Confining the equilibrium size of ¹A₁′ in two electrons on six charges 1/2 (centred trigonal bipyramid)

Two electrons move in the continuum around fixed point charges: X(2) and X(3) are the poles of a trigonal bipyramid and X(4), X(5) and X(6) its equator, all at a distance R from X(1) at its centre. In atomic units Ĥ = h₁ + h₂ + 1/r₁₂ + C/R, with h = −∇²/2 − (1/2)/r_X(1) − (1/2)/r_X(2) − (1/2)/r_X(3) − (1/2)/r_X(4) − (1/2)/r_X(5) − (1/2)/r_X(6). Here C/R is the centres' exact repulsion, so C is 5·(1/4)/1 + 6·(1/4)/1.414 + 3·(1/4)/1.732 + (1/4)/2 ≈ 2.869. The point group is D3h, with X(1) at (0, 0, 0)R, X(2) at (0, 0, 1.00)R and X(4) at (1.00, 0, 0)R and the others placed by symmetry. E(R) is the lowest level in ¹A₁′ (totally symmetric). Where is its minimum, with the shape held fixed?

Bounds are rounded outwards (lower ones down, upper ones up), C is rounded down in the bound for small R, and each chord's constant term comes from its rounded slope. Gaps and percentages come from the printed numbers, and the gaps are rounded up.

At each size, h is replaced by certified lower bounds on its levels, and 1/r₁₂ by the smaller (Q r₁₂ Q)⁻¹ on a set Q of orbital pairs. That is Bazley's lower bound on E, and it also gives a ρ below the next level. A normalized ψ of K correlated Gaussians gives the upper bound λ, with residual r = (Ĥ − λ)ψ. For a shift c that makes Ĥ + c positive, (Ĥ − E)(Ĥ − ρ)/(Ĥ + c) ≥ 0. This weighted form of Temple's inequality puts E within the gap μ(ρ + c)/(ρ − λ) of λ, for a certified μ ≥ ⟨r|(Ĥ + c)⁻¹|r⟩, rounded up far enough to cover the rounding of λ. An uncertified scan with a small basis locates the well and guides the choice of sizes. At R = 1.98, where ρ = −0.173 and c = 1.822:

K | λ | weighted gap
8 | −0.5779 | 0.00554·1.649/0.4049 ≤ 0.0226
16 | −0.57952 | 0.00131·1.649/0.40652 ≤ 0.00532
32 | −0.579956 | 0.000206·1.649/0.406956 ≤ 0.000835
64 | −0.580021 | 2.84×10⁻⁵·1.649/0.407021 ≤ 0.000116
128 | −0.5800298 | 2.90×10⁻⁶·1.649/0.4070298 ≤ 0.0000118

The well's lowest upper bound is U = −0.5800298, at R = 1.98. Other sizes, each with its own c, can do with fewer Gaussians where they lie well above that:

R | Bazley | ρ | K | λ | weighted gap | best lower bound L | seconds
0.9 | −0.2294 | 0.718 | 8 | −0.1951 | 0.00634·3.631/0.9131 ≤ 0.0253 | −0.2204 | 9.9
1.6 | −0.5837 | −0.049 | 32 | −0.561274 | 0.000192·1.969/0.512274 ≤ 0.000738 | −0.562012 | 20
1.91 | −0.5961 | −0.152 | 128 | −0.5795196 | 2.54×10⁻⁶·1.717/0.4275196 ≤ 0.0000103 | −0.5795299 | 130
1.968 | −0.5958 | −0.170 | 128 | −0.5800086 | 3.27×10⁻⁶·1.663/0.4100086 ≤ 0.0000133 | −0.5800219 | 140
1.98 | −0.5956 | −0.173 | 128 | −0.5800298 | 2.90×10⁻⁶·1.649/0.4070298 ≤ 0.0000118 | −0.5800416 | 140
2 | −0.5953 | −0.178 | 128 | −0.5800085 | 3.25×10⁻⁶·1.638/0.4020085 ≤ 0.0000133 | −0.5800218 | 140
2.06 | −0.5940 | −0.184 | 128 | −0.5795542 | 3.07×10⁻⁶·1.614/0.3955542 ≤ 0.0000126 | −0.5795668 | 140
2.45 | −0.5777 | −0.253 | 32 | −0.56673 | 0.000243·1.407/0.31373 ≤ 0.00109 | −0.56782 | 21
5 | −0.4314 | −0.375 | 8 | −0.4251 | 0.00681·0.792/0.0501 ≤ 0.1077 | −0.4314 | 13
11 | −0.2991 | −0.295 | 8 | −0.2931 | no bound | −0.2991 | 20
23 | −0.2890 | −0.290 | 8 | −0.268 | no bound | −0.2890 | 18

Scaling lengths by R turns R²Ĥ into a kinetic energy plus R times a fixed potential, so R²E is concave and lies above its chords. Between sizes a and b, R²(E − U) is therefore at least its own chord less |U|(R − a)(b − R). Give each size with L > U the reach w = R√((L − U)/|U|), rounded down. By Cauchy–Schwarz, E stays above U between two sizes whose reaches add up to more than the step between them:

R | L − U | w | w + next w, against the step
0.9 | 0.3596298 | 0.708 | 0.989 > 0.7
1.6 | 0.0180178 | 0.281 | 0.337 > 0.31
1.91 | 0.0004999 | 0.056 | 0.06326 > 0.058
1.968 | 0.0000079 | 0.00726 | —
1.98 | −0.0000118 | no reach | —
2 | 0.0000080 | 0.00742 | 0.06562 > 0.06
2.06 | 0.0004630 | 0.0582 | 0.4132 > 0.39
2.45 | 0.0122098 | 0.355 | 2.885 > 2.55
5 | 0.1486298 | 2.53 | 10.18 > 6
11 | 0.2809298 | 7.65 | 23.85 > 12
23 | 0.2910298 | 16.2 | —

For small R, uniting the centres and dropping the electrons' repulsion (1s², charge 3) gives E ≥ −9 + 2.8686/R, which is at least 0.56 up to R = 0.3. Its reach there is 0.42, and 1.128 > 0.6 joins it to R = 0.9. For large R, the lowest level of h is above −0.2338 at R = 23 and never falls on stretching (Lieb and Simon), so from there on E ≥ −0.4676 > U. Over all R, then, E is lowest between R = 1.968 and 2 (±0.81%). The chords there, rounded down to R²E ≥ 2.2728026 − 2.2963625R and 2.2891239 − 2.3046056R, keep E above −0.580042 and −0.580049, so that minimum is in [−0.580049, −0.5800298]. The minimum is between 0.3300298 and 0.330049 below separated centres with one 1s electron on a charge 1/2 and one 1s electron on another charge 1/2 (−1/8 − 1/8 = −0.25), a depth known to ±0.0029%. Other ways of breaking up, or of changing shape, may lie lower. Bazley's bounds alone first exceed U at R = 0.9 and 2.45, going outwards.